Weighted clusters for the transverse-field Ising model on a bond-depleted triangular lattice, J = (1, 0.2, −0.5, 0.6), h = 1.2

Spins 1/2 with Pauli matrices X, Y, Z sit on an infinite triangular lattice with 1/12 of its bonds removed. Its 2D cell has four sites (A1, A2, B, C), and A1(1,0) is A1 shifted by (1,0) cells. Each cell's eleven bonds form four symmetry classes:
class 1, J₁ = 1: A1–A1(1,0), A2–A2(1,0) (making chains)
class 2, J₂ = 0.2: B–B(1,0) (making chains)
class 3, J₃ = −0.5: A1–C, A1–C(1,0), A2–C, A2–C(−1,0) (making one-dimensional strands)
class 4, J₄ = 0.6: A1–B, A1–B(1,0), A2–B(0,−1), A2–B(−1,−1) (making one-dimensional strands)
H = Σ J ZᵢZⱼ − h Σ Xᵢ counts each bond once, with h = 1.2. Bound the ground-state energy per site, e.

Bounds are rounded outwards (lower ones down, upper ones up). Unless stated otherwise, gaps and percentages come from the printed numbers.

Let z₁, z₂, z₃, z₄ be the means of ⟨ZZ⟩ over each class and x(A), x(B), x(C) those of ⟨X⟩ over each letter's sites. Then e = 0.5 z₁ + 0.05 z₂ − 0.5 z₃ + 0.6 z₄ − 0.6 x(A) − 0.3 x(B) − 0.3 x(C). A site's X term anticommutes with its half of its bonds, of norm 2.1 at an A site, 1.4 at a B site and 1 at a C site. Their squares add, so e ≥ −(1/2)√(1.2² + 2.1²) − (1/4)√(1.2² + 1.4²) − (1/4)√(1.2² + 1²) ≥ −2.0609.

Any state bounds e from above. These repeat a unit along the given cell vectors, perhaps with commuting or disjoint gates on top, so that interval arithmetic can evaluate them on the infinite lattice.
optimized unit | repeated by | e ≤
eight unentangled spins | (2,0) (0,1) | −1.28 + 10⁻⁶
eight spins with 22 commuting gates exp(−iθSᶻSᶻ), one a bond, in local axes | (2,0) (0,1) | −1.3539
one 16-site cluster | (4,0) (1,1) | −1.3334
one 16-site cluster joined by three 4-site gates | (2,1) (2,−1) | −1.3674

For Anderson's cluster bound, spread one cell's total couplings, 2 for z₁, 0.2 for z₂, −2 for z₃, 2.4 for z₄, −2.4 for x(A), −1.2 for x(B) and −1.2 for x(C), over the matching terms in a cluster, to make an operator W. Averaged over its symmetry copies, ⟨W⟩ = 4e in the ground state, so e ≥ λ/4 for its lowest eigenvalue λ. The weights can be tuned, and other terms added with weights that cancel over equivalent places, since neither changes that average. These are five of 37 clusters tried with tuned weights, each the best trade-off of bound and simplicity in its size range, except IV, picked as a weaker contrast:
I, A1 with its six neighbours: A1, B, B(1,0), A1(1,0), A1(−1,0), C, C(1,0)
II, A1 with its six neighbours and two further sites: A1, B, B(1,0), A2(1,1), C, C(1,0), A2(1,0), A1(1,0), A1(−1,0)
III, A1 with its six neighbours and four further sites: A1, B, B(1,0), A2(1,1), C, C(1,0), A2(1,0), A1(1,0), A1(−1,0), A2, A2(2,0)
IV, C with its four neighbours and six further sites: C, A1, A2, A1(−1,0), A2(1,0), B, B(0,−1), B(1,0), B(−1,0), B(1,−1), B(−1,−1)
V, A1 with its six neighbours and six further sites: A1, B, B(1,0), A2(1,1), C, C(1,0), A2(1,0), A1(1,0), A1(−1,0), A2, A2(2,0), A2(0,1), A2(2,1)

The table has certified lower bounds on e, with the number of free weights in brackets. The gap is from a row's best bound to the best trial state's energy, relative to that energy's magnitude, 1.3674.
cluster | sites | bonds by class | equal weights | tuned weights | added pair terms | added three-site terms | gap | seconds
I | 7 | 2+1+4+4 | −1.4377 | −1.4159 (3) | −1.4084 (7) | −1.4081 (18) | 3.0% | 0.3
II | 9 | 2+1+6+6 | −1.5108 | −1.4096 (7) | −1.4025 (15) | −1.4017 (44) | 2.5% | 2
III | 11 | 4+1+8+6 | −1.4648 | −1.4039 (10) | −1.3973 (37) | not run | 2.2% | 3
IV | 11 | 2+4+4+8 | −1.4893 | −1.4441 (2) | −1.4252 (10) | −1.4248 (42) | 4.2% | 3
V | 13 | 6+1+8+8 | −1.4295 | −1.3976 (13) | −1.3925 (65) | not run | 1.8% | 36
On V, tuned weights close 51% of the gap from −1.4295 and added pair terms 8.2%. The 9 sites of II beat the 11 of IV by 0.0231.

Number the sites of III from 1 to 11. Each row's terms share its weight evenly.
for | terms | equal weight | mean in a ground state of that W | tuned weight
z₁ | 1–8, 1–9 | 1 | −0.359 | 1.93
z₁ | 7–10, 7–11 | 1 | −0.591 | 0.07
z₂ | 2–3 | 0.2 | 0.082 | 0.2
z₃ | 1–5, 1–6 | −0.5 | 0.157 | −0.91
z₃ | 5–7, 6–7 | −0.5 | 0.096 | −0.25
z₃ | 5–9, 6–8 | −0.5 | 0.133 | −0.61
z₃ | 5–10, 6–11 | −0.5 | 0.066 | −0.23
z₄ | 1–2, 1–3 | 0.8 | −0.233 | 1.34
z₄ | 2–4, 3–4 | 0.8 | −0.370 | 0.2
z₄ | 2–9, 3–8 | 0.8 | −0.174 | 0.86
x(A) | 1 | −12/35 | 0.728 | −1.98
x(A) | 4 | −12/35 | 0.846 | 0
x(A) | 7 | −12/35 | 0.657 | −0.02
x(A) | 8, 9 | −24/35 | 0.862 | −0.39
x(A) | 10, 11 | −24/35 | 0.784 | −0.01
x(B) | 2, 3 | −1.2 | 0.871 | −1.2
x(C) | 5, 6 | −1.2 | 0.949 | −1.2
Equal weights let x(A) be 0.657 on site 7 but 0.862 on the equivalent site 8. Tuning gives these two terms the weights −0.020 and −0.20, and both means become 0.811 in a mixture of the tuned W's lowest states. With these rounded weights, interval Cholesky factorization proves W ≥ −5.6154, so e ≥ −1.4039.

That optimum still tells apart operators that the lattice makes equivalent. Added terms equalize the sets (a) and (b) in turn, each the best of up to four tried, using three of the 27 further free weights.
set | added terms | mean just before its turn | weight
(a) | Y₁Y₂, Y₁Y₃ | 0.166 | −0.13
(a) | Y₂Y₄, Y₃Y₄ | 0.116 | −0.16
(a) | Y₃Y₈, Y₂Y₉ | 0.231 | 0.29
(b) | Y₅Y₈, Y₆Y₉ | 0.081 | 0.06
(b) | Y₆Y₁₀, Y₅Y₁₁ | −0.002 | −0.06
The 17 earlier weights are now 1.95, 0.05, 0.2, −0.96, −0.24, −0.58, −0.22, 1.33, 0.02, 1.05, −1.99, 0, −0.01, −0.4, 0, −1.2, −1.2. With this rounding, W ≥ −5.5996, so e ≥ −1.3999, a gain of 0.004. With unrounded weights, the two steps bring 85% and 15% of the gain. The table's −1.3973 comes from a separate certificate, with all 37 free weights tuned to seven decimals.

The best lower bound is the table's entry for V with added pair terms, whose certificate isn't printed. So −1.3925 ≤ e ≤ −1.3674, which is 0.0874 to 0.1125 below the unentangled state's −1.28. Diagonalizing 16 sites with periods (4,0) (0,1) gives an uncertified −1.3834.
uncertified mean | optimum of cluster V | best trial state | difference × coefficient in e
z₁ | −0.4144 | −0.2952 | 0.0596
z₂ | −0.1129 | −0.0127 | 0.0050
z₃ | 0.1084 | 0.1139 | −0.0028
z₄ | −0.1166 | −0.1378 | −0.0127
x(A) | 0.8095 | 0.8501 | −0.0244
x(B) | 0.9401 | 0.9397 | 0.0001
x(C) | 0.9590 | 0.9586 | 0.0001
The last column adds up to 0.0249, which differs from cluster V's gap of 0.0251 owing to rounding.

Retuning cluster III, without added terms, at other values of h gives these bounds, beside some of its uncertified means:
h | e ≥ | x(A) | x(B) | x(C)
0.45 | −0.8037 | 0.58 | 0.77 | 0.82
0.7 | −0.9877 | 0.67 | 0.87 | 0.89
0.95 | −1.1898 | 0.75 | 0.91 | 0.93
1.45 | −1.6263 | 0.85 | 0.95 | 0.96
1.7 | −1.8548 | 0.88 | 0.96 | 0.97
2.2 | −2.3238 | 0.92 | 0.97 | 0.98
Used as a trial state at another h, the original ground state has energy e + (−0.5 x(A) − 0.25 x(B) − 0.25 x(C))(h − 1.2), which can't be below that row's bound. Since e ≤ −1.3674, h = 2.2 gives 0.5 x(A) + 0.25 x(B) + 0.25 x(C) ≤ (−2.3238 + 1.3674)/(−1) ≤ 0.957 and h = 0.7 gives 0.5 x(A) + 0.25 x(B) + 0.25 x(C) ≥ (−0.9877 + 1.3674)/0.5 ≥ 0.759.